Closed-form bounds for the diphenylmethyl radical in the Hubbard model

The molecule is C₁₃H₁₁, with the SMILES [CH](c1ccccc1)c1ccccc1. Its 13 carbons, numbered in that order, have one π orbital each, and the 14 bonds are 1–2–…–7, 8–9–10–11–12–13, 1–8, 2–7 and 8–13. The Hamiltonian is H = −t Σ hᵢⱼ + U Σ nᵢ↑nᵢ↓, where hᵢⱼ = Σσ (c†ᵢσ cⱼσ + h.c.) hops along a bond. Here t = 1 and U = 4, so energies are in units of t.

We bracket E₀, the lowest energy of this finite lattice model with 13 π electrons, from the bond graph and its spectrum. Working figures are rounded, while bounds come from interval arithmetic.

Bounds are rounded outwards (lower ones down, upper ones up), and working figures to the nearest. Gaps and percentages come from the printed bounds.

The graph is bipartite, with the seven atoms 1, 3, 5, 7, 9, 11 and 13 on one sublattice and six on the other, so by Lieb's theorem the ground state has spin 1/2. Its adjacency matrix A has one zero eigenvalue, and the others are ±x, where y = x² solves y⁶ − 14y⁵ + 74y⁴ − 188y³ + 245y² − 158y + 40 = 0. So x = 2.2361, 2, 1.4142 and 1 (three times). Dropping the repulsion gives E₀ ≥ −2Σx ≥ −17.301.

At half filling the repulsion equals 2Σ(nᵢ − 1)². Shared equally among each atom's bonds, it leaves 14 dimers, whose lowest states are singlets at w/2 − √(w²/4 + 4), with w the mean of 4/degree over the two ends.

degrees | bonds | w | energy ≥
2 and 2 | 8 | 2 | −1.2361
2 and 3 | 6 | 5/3 | −1.3334

These add up to −17.8892, worse than dropping the repulsion. Give each atom all of its repulsion and half of each hop. Its d neighbours act as one orbital with hopping √d/2, so that star's lowest energy is 1 − √(1 + d). With 11 of degree 2 and two of degree 3, E₀ ≥ −11×0.7321 − 2×1.0000 = −10.0531.

Langer and Mattis's bound splits H − 13 by spin, into two copies of Tσ + Σsᵢ(nᵢσ − ½), where Tσ is one spin's hopping and sᵢ = 2nᵢ,−σ − 1 = ±1 is conserved. With s the diagonal matrix of those signs, each is at least −½tr√(A² + 1 − (As + sA)). Changing sign on one sublattice reverses only the last term, so by concavity it can be dropped:
E₀ ≥ 13 − tr√(A² + 1) ≈ 13 − 2(2.4495 + 2.2361 + 1.7320 + 3×1.4142) − 1 = −9.3204, and the certified bound is E₀ ≥ −9.321.

For upper bounds, let the two spins fill the negative levels of −A with opposite staggered potentials ±Δ. At Δ = 1.5, with ω = √(x² + Δ²), each eigenvalue ±x contributes −x²/ω to the hopping energy and Δ/ω to the total staggered moment.

x | eigenvalues | ω | x²/ω | Δ/ω
2.2361 | 2 | 2.693 | 1.857 | 0.557
2.0000 | 2 | 2.500 | 1.600 | 0.600
1.4142 | 2 | 2.062 | 0.970 | 0.727
1.0000 | 6 | 1.803 | 0.555 | 0.832
0.0000 | 1 | 1.500 | 0.000 | 1.000

The hopping energy is −12.184, and the moment per atom is m = 0.7508. Each atom's double occupancy is (1 − mᵢ²)/4, and uneven moments only lower the total, so this spin-density wave's repulsion is at most 13(1 − m²) ≈ 5.672, and E₀ ≤ −6.512. A self-consistent unrestricted determinant reaches −6.525, with |n↑ − n↓| = 0.79 (1), 0.77 (3, 7, 9, 13), 0.76 (4, 5, 6, 10, 11, 12) and 0.67 (2, 8) on the atoms in brackets.

A product of singlets puts the six-electron ground state on the hexagons {2, 3, 4, 5, 6, 7} and {8, 9, 10, 11, 12, 13} (at most −3.6687 each), and leaves one electron on atom 1. The other two bonds average to zero, so E₀ ≤ −7.337.

With the product of singlets, −9.321 ≤ E₀ ≤ −7.337, a gap of 27% of that state's binding energy from separate atoms. The ground state is also a trial state at any other U′, with energy E₀ + (U′ − 4)D, where D = Σ⟨nᵢ↑nᵢ↓⟩. Langer and Mattis's bound is −14.589 at U′ = 1 and −4.815 at U′ = 10.5, so (−4.815 + 7.337)/6.5 ≤ D ≤ (−7.337 + 14.589)/3. The mean double occupancy D/13 therefore lies between 0.029 and 0.186.